A one-dimensional cluster A₂BC with contact forces

The real line holds two bosons A of mass 5, one particle B of mass 2 and one particle C of mass 2. H = Σpᵢ²/2mᵢ + Σgᵢⱼδ(xᵢ − xⱼ) over six pairs (ħ = 1), where g(AA) = −1, g(AB) = −3, g(AC) = −2 and g(BC) = −1. Is A₂BC stable, and where is the bottom E of its spectrum?

Decimal bounds, including those on the margin of stability, are rounded outwards (lower ones down, upper ones up). Percentages come from the printed bounds.

A pair of reduced mass μ has the cusp exp(−κ|x|), with κ = −μg: κ(AA) = 1 × 5/2 = 5/2, κ(AB) = 3 × 10/7 = 30/7, κ(AC) = 2 × 10/7 = 20/7 and κ(BC) = 1 × 1 = 1. So A₂ is bound at −½ × 5/2 × 1 = −5/4, AB is bound at −½ × 30/7 × 3 = −45/7, AC is bound at −½ × 20/7 × 2 = −20/7 and BC is bound at −½ × 1 × 1 = −1/2.

Hall–Post: the internal kinetic energy is the sum of the pairs' relative ones with weights (mᵢ + mⱼ)/14, and each weight divides that pair's energy. That gives E ≥ −(5/4)/(5/7) − 2 × (45/7)/(1/2) − 2 × (20/7)/(1/2) − (1/2)/(2/7) = −569/14 ≥ −40.6429.

Barta: E is at least the least Hψ/ψ of any positive ψ. The product ψ of the six cusps cancels every δ, and decays in each gap at the rate a = Σκ of the pairs spanning it. With vᵢ = −∂ᵢ ln ψ/mᵢ, the six orderings up to reflection have
ordering | a | v | Hψ/ψ = −Σ½mv² | probability, rounded to sum to 1
AABC | 135/14, 100/7, 47/7 | −27/14, −13/14, 53/14, 47/14 | −3645/392 − 845/392 − 2809/196 − 2209/196 = −7263/196 | 0.1594
AACB | 135/14, 100/7, 67/7 | −27/14, −13/14, 33/14, 67/14 | −3645/392 − 845/392 − 1089/196 − 4489/196 = −7823/196 | 0.1119
ABAC | 135/14, 149/14, 47/7 | −27/14, −1/2, 11/14, 47/14 | −3645/392 − 1/4 − 605/392 − 2209/196 = −4383/196 | 0.2140
ABCA | 135/14, 149/14, 135/14 | −27/14, −1/2, 1/2, 27/14 | −3645/392 − 1/4 − 1/4 − 3645/392 = −3743/196 | 0.1490
ACAB | 135/14, 149/14, 67/7 | −27/14, −1/2, 3/14, 67/14 | −3645/392 − 1/4 − 45/392 − 4489/196 = −6383/196 | 0.1501
BAAC | 67/7, 149/14, 47/7 | −67/14, −3/14, 11/14, 47/14 | −4489/196 − 45/392 − 605/392 − 2209/196 = −7023/196 | 0.2156
The least value, in AACB, proves E ≥ −7823/196 ≥ −39.9133. The probabilities go as 1/Πa, and averaging with their unrounded values gives E ≤ −30.6170.

The v need not be a gradient. Squaring ∂ᵢ + mᵢvᵢ proves E ≥ −max Σ½mv² whenever the separation speeds of two neighbours, before and after their exchange, add up to at least −2g: 2 for AA, 6 for AB, 4 for AC and 2 for BC. The optimum rounds to this, with v reversed and negated in mirror images.
ordering | v | Σ½mv²
AABC | −1.81, −0.81, 3.34, 3.22 | 31.3545
AACB | −1.76, −0.76, 2.09, 4.21 | 31.2802
ABAC | −2.43, −0.59, 1.26, 3.5 | 31.32935
ABCA | −2.54, −0.34, 0.66, 2.42 | 31.3212
ACAB | −2.1, −0.57, 0.58, 4.38 | 31.3753
BAAC | −4.42, −0.26, 0.74, 3.21 | 31.3785
In BAAC, for instance, BA has 4.16 + 1.84 = 6 with ABAC, AA has 2 × 1 = 2 and AC has 2.47 + 1.53 = 4 with BACA. Hence E ≥ −31.3785.

For an upper bound, let the rate in a gap depend freely on the two groups that it separates: a = 10.5 for A–ABC, 9 for B–A₂C, 6.7 for C–A₂B, 13.6 for A₂–BC and 11.5 for AB–AC.
ordering | probability | v | Σ½mv² | contacts Σga
AABC | 0.1683 | −2.1, −0.62, 3.45, 3.35 | 35.11 | −10.5 − 40.8 − 6.7 = −58
AACB | 0.1253 | −2.1, −0.62, 2.3, 4.5 | 37.53 | −10.5 − 27.2 − 9 = −46.7
ABAC | 0.1990 | −2.1, −0.5, 0.96, 3.35 | 24.80 | −31.5 − 34.5 − 13.4 = −79.4
ABCA | 0.1270 | −2.1, −0.5, 0.5, 2.1 | 22.55 | −31.5 − 11.5 − 21 = −64
ACAB | 0.1482 | −2.1, −0.5, 0.5, 4.5 | 32.15 | −21 − 23 − 27 = −71
BAAC | 0.2322 | −4.5, −0.5, 0.96, 3.35 | 34.40 | −27 − 11.5 − 13.4 = −51.9
The unrounded entries give E ≤ −30.9523, and sums of 3, 8 and 24 such functions, with identical particles told apart and then symmetrized, give −30.9942, −31.0788 and −31.0882 (1.3 s).

Against E ≤ −31.0882, relative gaps are 31% for Hall–Post, 28% for Barta and 0.83% for the unrounded v, whose bound is −31.3453 (20 ms). Uncertified, the optimum's multipliers (and the trial state) give probability 0.246 (0.235) to BAAC, 0.179 (0.195) to ABAC and 0.182 (0.173) to AABC, the trial state's three likeliest orderings, while ⟨δ⟩ is 5.36 (5.62) for AA, 5.88 (5.76) for AB, 4.59 (4.58) for AC and 3.73 (3.70) for BC.

The same bound on the fragments gives thresholds of at least −18.6458 for C + A₂B, at least −11.6071 for A + ABC, at least −9.4060 for B + A₂C, −65/7 for AB + AC and −7/4 for A₂ + BC. So A₂BC is stable, by at least 12.4424, or about 40% of |E|.